Exact dimer ground states of a spin-½ chain with one dimer per cell

Each cell n ∈ ℤ has spins aₙ and bₙ of length ½ (ħ = 1), in that order. With Tₙ = aₙ + bₙ,

H = D + λV, D = Σₙ 0.5 Tₙ², V = Σₙ [bₙ·Tₙ₊₂ − bₙ₊₁·Tₙ].

Singlets on these dimers have energy 0. Bracket the range −λ₋ ≤ λ ≤ λ₊ in which no state is lower.

Bounds are rounded outwards (lower ones down, upper ones up). Percentages come from the printed bounds.

If C is a spin, or a sum of spins, outside a dimer of total spin T, and has length at most ℓ, then −r T²/2 ≤ C·T ≤ ℓ T²/2, with r = 1 for ℓ = ½ and ℓ + 1 otherwise, the triplet being the worst case. H ≥ 0 as long as each dimer's term in D pays for its terms in λV.

For λ > 0, the terms of V, grouped by dimer, obey bₙ₋₂·Tₙ − bₙ₊₁·Tₙ ≥ −(1 + 1/2) Tₙ²/2, so λ₊ ≥ 2/3. H is also the sum of the translates of

0.04 T₂² + 0.18 T₃² + 0.17 T₄² + 0.11 T₅² + λ[0.28 b₁·T₃ + 0.36 b₂·T₄ + 0.36 b₃·T₅ − 0.16 b₃·T₂ − 0.48 b₄·T₃ − 0.36 b₅·T₄],

which on b₁…b₅ first turns negative at |λ| = 0.7391 for total spin ½, 0.7396 for 3/2, 0.8708 for 5/2 and 1.9232 for 7/2 (and no sooner for any other), so λ₊ ≥ 0.739.

Any state with ⟨λV⟩ < 0 wins once |λ| > ⟨D⟩/|⟨V⟩|. Trial states that gained little or nothing are left out. As a product state that repeats every cell, couple b₁ with a₃ to a singlet, so that ⟨b₁·a₃⟩ = −3/4. Per cell this has ⟨D⟩ = 3/4 and ⟨V⟩ = −3/4, so λ₊ ≤ 1. The best state of a finite run, with singlets elsewhere, gives λ₊ ≤ 0.9525 on a₁…b₆ (total spin 1). Matrix-product states of bond dimension χ give λ₊ ≤ 0.75502/0.82796 ≤ 0.912 (χ = 4), 0.43332/0.52207 ≤ 0.8301 (χ = 8), 0.41401/0.50771 ≤ 0.8155 (χ = 16) and 0.42520/0.52290 ≤ 0.8132 (χ = 32). Sharing each term among its copies in a cluster, equally or optimally, gives these lower bounds on λ₊:

best cluster tried of each length | equal shares | optimized | short of 0.8132 by | time
b₁…b₃ | 0.4999 | 0.666 | 18% | 0.04 s
a₁…b₃ | 0.500 | 0.696 | 14% | 0.05 s
b₁…b₄ | 0.540 | 0.707 | 13% | 0.04 s
a₁…b₄ | 0.617 | 0.727 | 11% | 0.06 s
b₁…b₅ | 0.596 | 0.739 | 9.1% | 0.1 s
a₁…b₅ | 0.674 | 0.747 | 8.1% | 0.3 s
b₁…b₆ | 0.631 | 0.7559 | 7.0% | 1 s
a₁…b₆ | 0.680 | 0.760 | 6.5% | 6 s

So 0.76 ≤ λ₊ ≤ 0.8132. The lower bound comes from the row a₁…b₆, and the upper from the state with χ = 32, by separate certificates that are not printed.

For λ < 0, the terms of −V, grouped by dimer, obey bₙ₊₁·Tₙ − bₙ₋₂·Tₙ ≥ −(1 + 1/2) Tₙ²/2, so λ₋ ≥ 2/3. H is also the sum of the translates of

0.125 T₂² + 0.175 T₃² + 0.15 T₄² + 0.05 T₅² + λ[0.35 b₁·T₃ + 0.3 b₂·T₄ + 0.35 b₃·T₅ − 0.4 b₃·T₂ − 0.35 b₄·T₃ − 0.25 b₅·T₄],

which on b₁…b₅ first turns negative at |λ| = 0.7193 for total spin ½, 0.7253 for 3/2, 0.8626 for 5/2 and 1.4088 for 7/2 (and no sooner for any other), so λ₋ ≥ 0.719.

As a product state that repeats every cell, couple a₁ with b₂ to a singlet, so that ⟨a₁·b₂⟩ = −3/4. Per cell this has ⟨D⟩ = 3/4 and ⟨V⟩ = 3/4, so λ₋ ≤ 1. Finite runs give λ₋ ≤ 0.9202 on a₁…b₅ (total spin 0) and 0.8720 on a₁…b₆ (0). Matrix-product states give λ₋ ≤ 0.9513/1.1370 ≤ 0.8367 (χ = 4), 0.8677/1.0677 ≤ 0.8127 (χ = 8), 0.78276/0.97909 ≤ 0.7995 (χ = 16) and 0.77193/0.97043 ≤ 0.7955 (χ = 32). The shares printed above for b₁…b₅ are rounded, so its optimized bound below is higher. Clusters give these lower bounds on λ₋:

best cluster tried of each length | equal shares | optimized | short of 0.7955 by | time
b₁…b₃ | 0.644 | 0.666 | 16% | 0.02 s
a₁…b₃ | 0.674 | 0.681 | 14% | 0.02 s
b₁…b₄ | 0.656 | 0.707 | 11% | 0.03 s
a₁…b₄ | 0.669 | 0.708 | 11% | 0.04 s
b₁…b₅ | 0.662 | 0.721 | 9.4% | 0.08 s
a₁…b₅ | 0.669 | 0.737 | 7.4% | 0.2 s
b₁…b₆ | 0.673 | 0.7429 | 6.6% | 0.9 s
a₁…b₆ | 0.674 | 0.745 | 6.3% | 5 s

So 0.745 ≤ λ₋ ≤ 0.7955. The lower bound comes from the row a₁…b₆, and the upper from the state with χ = 32, by separate certificates that are not printed.